Effective mass along ∇x from the ground state's density, in an oblique lattice with plane group p1

In the infinite continuum, H = −∇² + (∇²√ρ)/√ρ has ground state √ρ, where

ρ = 1 + 0.3 C₁ − 0.2 C₂ + 0.4 C₃
C₁ = cos x
C₂ = sin y
C₃ = cos(x − y)

The coordinates are the phases of the reciprocal basis vectors, in which ∇² = ∂x² + 0.5∂x∂y + 1.25∂y². For small k along ∇x the lowest band is φ|k|². Bound φ = m/m*, which is also a mean-field condensate's superfluid fraction at this density.

Bounds are rounded outwards (lower ones down, upper ones up). Percentages come from the printed numbers.

For periodic u, the state √ρ exp(iκ(x + u)) has energy κ²J, where J = ⟨ρ|∇(x + u)|²⟩ is a mean over the cell. The best u is exact to order κ², so φ = min J. Subdividing the cell proves 0.21 ≤ ρ ≤ 1.79, so φ ≥ 0.21. By Cauchy–Schwarz, any conserved current also gives a lower bound. A uniform one gives φ ≥ 1/⟨1/ρ⟩ ≥ 0.80. At fixed x, ρ averages to 1 + 0.3 cos x, so the best u(x) gives the harmonic mean of that, φ ≤ 0.954.

Any u has a residual r = ∇·ρ∇(x + u), and correcting it would lower J by exactly ⟨r (−∇·ρ∇)⁻¹ r⟩. Replacing ρ there by its extremes puts the minimum between J − R/0.21 and J − R/1.79, where R = ⟨r (−∇²)⁻¹ r⟩. These twelve waves are needed, with −∇²f = tf:

wave | t | mean square
f₁ = sin x | 1 | 1/2
f₂ = cos y | 1.25 | 1/2
f₃ = sin(x − y) | 1.75 | 1/2
f₄ = cos x | 1 | 1/2
f₅ = sin y | 1.25 | 1/2
f₆ = cos(x − y) | 1.75 | 1/2
f₇ = cos(x + y) | 2.75 | 1/2
f₈ = sin 2x | 4 | 1/2
f₉ = sin(2x − y) | 4.25 | 1/2
f₁₀ = cos(x − 2y) | 5 | 1/2
f₁₁ = sin 2y | 5 | 1/2
f₁₂ = sin(2x − 2y) | 7 | 1/2

∇x·∇C₁ = −f₁, ∇x·∇C₂ = 0.25 f₂ and ∇x·∇C₃ = −0.75 f₃. So u = 0 has r = −0.3 f₁ − 0.05 f₂ − 0.3 f₃ and R = 0.3²×(1/2)/1 + 0.05²×(1/2)/1.25 + 0.3²×(1/2)/1.75 ≈ 0.07171, giving 0.658 ≤ φ ≤ 0.960, which gains nothing from below. Next vary u in f₁, f₂ and f₃.

−∇·(C₁∇f₁) = f₈
−∇·(C₂∇f₁) = (3/8) f₆ − (5/8) f₇
−∇·(C₃∇f₁) = (1/8) f₅ + (7/8) f₉
−∇·(C₁∇f₂) = (1/2) f₆ + (3/4) f₇
−∇·(C₂∇f₂) = (5/4) f₁₁
−∇·(C₃∇f₂) = (1/8) f₄ + (9/8) f₁₀
−∇·(C₁∇f₃) = −(1/2) f₅ + (5/4) f₉
−∇·(C₂∇f₃) = −(3/8) f₄ + (11/8) f₁₀
−∇·(C₃∇f₃) = (7/4) f₁₂

With coefficients c₁, c₂ and c₃, J = 1 + 0.3 c₁ + 0.05 c₂ + 0.3 c₃ + 0.5 c₁² + 0.625 c₂² + 0.875 c₃². Near its minimum, u = −0.3 f₁ − 0.04 f₂ − 0.17 f₃ has J ≈ 0.9283 and
r = −0.0025 f₃ + 0.01475 f₄ − 0.0105 f₅ − 0.0165 f₆ + 0.0465 f₇ + 0.09 f₈ + 0.16875 f₉ − 0.02875 f₁₀ − 0.01 f₁₁ + 0.119 f₁₂.
Then R ≈ 0.00609 (its largest parts being 55% from f₉, 17% from f₈ and 17% from f₁₂), so 0.899 ≤ φ ≤ 0.925. The best u has the symmetry of ∇x·∇ρ, and all such waves up to a cutoff give:

symmetrized waves in u | J ≤ | φ ≥ | φ ≤ | width/(1 − φ) | time
6 with t ≤ 1.75 | 0.929 | 0.899 | 0.925 | 33% | 0.8 ms
16 with t ≤ 5 | 0.9227 | 0.9143 | 0.9217 | 9.3% | 0.9 ms
38 with t ≤ 12.25 | 0.92045 | 0.91958 | 0.92035 | 0.96% | 2 ms
86 with t ≤ 29.75 | 0.920178 | 0.920138 | 0.920174 | 0.045% | 1 ms
192 with t ≤ 65.75 | 0.92016473 | 0.92016382 | 0.92016462 | 0.0010% | 3 ms

So 1.08676206 ≤ m*/m ≤ 1.08676301. Second order in ρ − 1 gives 1 − 0.07171, which is provably too high, by about 10% of 1 − φ. Along ∇y, φ lies in [0.9345, 0.9346], so that direction is lighter.

Changing the modulation gives:

ρ | second order | certified φ
1 + 0.15 C₁ − 0.1 C₂ + 0.2 C₃ | 0.9821 | [0.9816, 0.9817]
1 − 0.2 C₂ + 0.4 C₃ | 0.9733 | [0.9718, 0.9719]
1 + 0.3 C₁ + 0.4 C₃ | 0.9293 | [0.9224, 0.9225]
1 + 0.3 C₁ − 0.2 C₂ | 0.9540 | [0.9523, 0.9524]